Ternary alloy on the diamond lattice: how to share the energy among clusters

The infinite diamond lattice has sites (0,0,0), (1,1,1), repeated with periods (2,2,0), (2,0,2) and (0,2,2), with metric R² = x² + y² + z². Each site holds an atom X, Y or Z. An X or Y has the energy −μ, and a pair of them has V, labelled by its symmetry class and species. Z has no energy.

class | R² | example | pairs per site
1 | 3 | (0,0,0) to (1,1,1) | 2
2 | 8 | (0,0,0) to (2,2,0) | 6

Bound the ground-state energy per site, E₀, for (V₁_XX, V₁_YY, V₁_XY, V₂_XX, V₂_YY, V₂_XY, μ_X, μ_Y) = (4, 2, −2, 2, 1, 3, 4, 12), (6, 2, −6, 3, 3, 1, 19, 6) and (10, 9, 10, 2, −3, −5, 8, 6).

With θ and P the fractions of sites and of ordered pairs that hold those species, the energy per site is E = 2V₁_XX P₁_XX + 2V₁_YY P₁_YY + 4V₁_XY P₁_XY + 6V₂_XX P₂_XX + 6V₂_YY P₂_YY + 12V₂_XY P₂_XY − μ_X θ_X − μ_Y θ_Y. If a cluster's energy ε averages to E over its symmetry images, then E₀ ≥ min ε. Equal shares divide each coefficient by the number of such terms in the cluster. Optimized shares, from a linear program, move weight between terms that are congruent under the lattice's symmetries. Consistent marginals also allow differences of congruent products that are not in H, which average to zero too. Every bound is checked exactly on all states. The clusters need not be nested, and a site's letter also stands for its value.

sites | cluster | terms in θ_X, θ_Y, P₁_XX, P₁_YY, P₁_XY, P₂_XX, P₂_YY, P₂_XY | states up to symmetry
5 | a (0,0,0), b (2,2,0), c (1,1,1), d (2,0,2), e (0,2,2) | 5, 5, 4, 4, 8, 6, 6, 12 | 45
6 | a (1,−1,−1), b (2,−2,0), c (0,0,0), d (3,−1,1), e (1,1,1), f (2,0,2) | 6, 6, 6, 6, 12, 6, 6, 12 | 92
8 | a (1,−1,−1), b (−1,1,−1), c (0,0,0), d (2,2,0), e (−1,−1,1), f (1,1,1), g (2,0,2), k (0,2,2) | 8, 8, 7, 7, 14, 12, 12, 24 | 771

For (4, 2, −2, 2, 1, 3, 4, 12), take species X where y ≡ 0 mod 4; species Z for 2; otherwise species Y (4-site cell). Its moments (θ_X, θ_Y, P₁_XX, P₁_YY, P₁_XY, P₂_XX, P₂_YY, P₂_XY) are (1/4, 1/2, 0, 0, 1/4, 1/12, 1/2, 0), so E₀ ≤ −5. The table gives a lowest state of each cluster under equal shares, and its lower bounds. Gaps, in brackets, are relative to the ordering energy (a uniformly random configuration’s energy minus this one’s), 10/9 + 5 = 55/9. Consistent marginals gain nothing over optimized shares on these clusters. An entry “same” repeats the bound to its left.

sites | lowest state | equal | optimized
5 | YYXYY | −42/5 (56%) | −66/13 (1.3%)
6 | ZZZYYX | −5 | same
8 | YYZYYZYY | −6 (16%) | −66/13 (1.3%)

So E₀ = −5. On 5 sites equal shares pick YYXYY, which, averaged over the cluster's symmetries, gives ⟨aˣcʸ⟩ = 0 but ⟨aʸcˣ⟩ = 1 (aˣ is 1 if a holds X, and otherwise 0), although these are congruent.

For (6, 2, −6, 3, 3, 1, 19, 6), take species Y where x + 2z ≡ 0, 2 mod 7; species Z for 4, 5; otherwise species X (14-site cell). Its moments are (3/7, 2/7, 1/14, 0, 3/14, 4/21, 1/14, 2/21), so E₀ ≤ −58/7. Gaps, in brackets, are relative to the ordering energy, −35/9 + 58/7 = 277/63. Consistent marginals gain nothing over optimized shares on these clusters.

sites | lowest state | equal | optimized
5 | ZXYXX | −63/5 (98%) | −108/13 (0.50%)
6 | ZXYYXZ | −31/3 (47%) | same
8 | XXYXXYXX | −377/28 (118%) | −108/13 (0.50%)

So −108/13 ≤ E₀ ≤ −58/7. On 5 sites equal shares pick ZXYXX, which gives ⟨cʸ⟩ = 1 but ⟨aʸ⟩ = 0.

For (10, 9, 10, 2, −3, −5, 8, 6), take species X at (0,0,0); species Y at (2,2,0), (2,0,2), (0,2,2); otherwise species Z, with periods (4,0,0), (0,4,0), (0,0,4) (8-site cell). Its moments are (1/8, 3/8, 0, 0, 0, 0, 1/4, 1/8), so E₀ ≤ −61/4. Gaps, in brackets, are relative to the ordering energy, −10/3 + 61/4 = 143/12. Consistent marginals gain nothing over optimized shares on these clusters.

sites | lowest state | equal | optimized
5 | XYZYY | −146/5 (117%) | −61/4
6 | ZXYZZY | −49/3 (9.1%) | same
8 | XYZXYZYY | −18 (23%) | −61/4

So E₀ = −61/4.

The linear programs for the two largest clusters took 0.05 s on 6 sites and 0.3 s on 8 sites.